Slowest relaxation of a stirred mixture of 3 species

N particles react by
2A ⇌ 2B, k = 1 forward, 1 back
2A ⇌ 2C, k = 1 forward, 9 back
A + B ⇌ 2C, k = 1 forward, 9 back
A + C ⇌ 2B, k = 3 forward, 1 back
at rates k·nn′/N, or k·n(n − 1)/N for like reactants. Bound the master equation's least nonzero decay rate Δ, over all compositions, as N → ∞.

All bounds are rounded outwards (lower ones down, upper ones up). The percentage width comes from the printed bounds.

Write dp/dt = −Hp/N. Detailed balance holds at A:B:C = 3:3:1, so H is similar to a sum of positive terms hᵢⱼ, one for each pair of particles. Two particles: H = [[4,0,0,−2,−18], [0,1,0,0,−18], [0,0,3,−2,0], [−2,0,−3,4,0], [−2,−1,0,0,36]] on AA,AB,AC,BB,CC; and H = 0 on any other pair. So a pair term has norm at most 37.569.

Upper bounds. The fractions obey a′ = −4a² − ab − 3ac + 3b² + 27c², b′ = 2a² − ab + 6ac − 4b² + 9c², c′ = 2a² + 2ab − 3ac + b² − 36c². Near an equilibrium, linear observables are eigenfunctions up to an error of order 1/√N, so each nonzero eigenvalue x of the linearized dynamics is at least Δ. Its matrix is minus the Jacobian. For example, by composition A:B:C,
3:3:1 has [[30,−15,−45], [−15,27,−36], [−15,−12,81]]/7, x(7x² − 138x + 585) = 0, so Δ ≤ (69 − 3√74)/7 ≤ 6.1705.

Lower bounds. H² sums products of pair terms that coincide (≥ 0), share one particle (T) or are disjoint (R ≥ 0). If T + tR ≥ κH for n particles and some fixed t, averaging over the n-subsets of N particles gives T + tR(n − 3)/(N − 3) ≥ κH(N − 2)/(n − 2). For large N the left side is at most H², so Δ ≥ κ/(n − 2). For n = 3, κ is the least generalized eigenvalue away from the zero mode. On the class of connected states on which H acts:
AAA,AAB,AAC,ABB,ABC,ACC,BBB,BBC,BCC,CCC: H = [[12,0,0,−2,0,−18,0,0,0,0], [0,6,0,0,0,−18,−6,0,−18,0], [0,0,10,−2,0,0,0,−2,0,−54], [−6,0,−6,6,0,0,0,0,−18,0], [0,0,0,0,4,0,−6,0,0,−54], [−6,−2,0,0,0,42,0,−2,0,0], [0,−2,0,0,−3,0,12,0,0,0], [0,0,−2,0,0,−6,0,4,0,0], [0,−2,0,−2,0,0,0,0,36,0], [0,0,−2,0,−1,0,0,0,0,108]], T = [[96,0,0,−20,0,−252,0,36,36,0], [0,26,0,0,12,−198,−60,36,−36,0], [0,0,138,−18,36,0,0,−12,36,−4212], [−60,0,−54,32,0,72,0,12,−90,324], [0,8,72,0,54,0,−54,0,0,−4050], [−84,−22,0,8,0,540,12,−78,36,0], [0,−20,0,0,−27,36,96,0,0,162], [36,12,−12,4,0,−234,0,6,0,0], [12,−4,12,−10,0,36,0,0,18,0], [0,0,−156,4,−75,0,6,0,0,7776]], κ = −7.905
That proves nothing.

Lower bounds on Δ as n grows. Knabe's version uses only the n-particle gap ε and the pair term's norm, and the other columns are κ/(n − 2):
n | largest matrix | gap ε of H ≥ | Knabe (ε − 37.569)/(n − 2) | t = 0 | t = 1 | t = 100 | seconds
3 | 10 | 1.754 | none | fails (≈ −7.9) | fails (≈ −7.9) | fails (≈ −7.9) | 0.01
4 | 15 | 4.589 | none | fails (≈ −2.5) | fails (≈ −1.7) | 2.72 | 0.02
5 | 21 | 8.487 | none | fails (≈ −1.2) | 0.395 | 6.137 | 0.02
7 | 36 | 19.66 | none | 0.00111 | 2.66 | 6.160 | 0.03
10 | 66 | 44.63 | 0.882 | 0.776 | 4.84 | 6.1654 | 0.04
15 | 136 | 85.67 | 3.70 | 1.32 | 5.90 | 6.1677 | 0.07
25 | 351 | 147.5 | 4.77 | 1.70 | 6.05 | 6.1690 | 0.6

So 6.1690 ≤ Δ ≤ 6.1705, a width of 0.024% of the upper bound. A worst state (uncertified) at n = 25, t = 100 has mean composition 43:43:14%, against 43:43:14% for the best equilibrium above.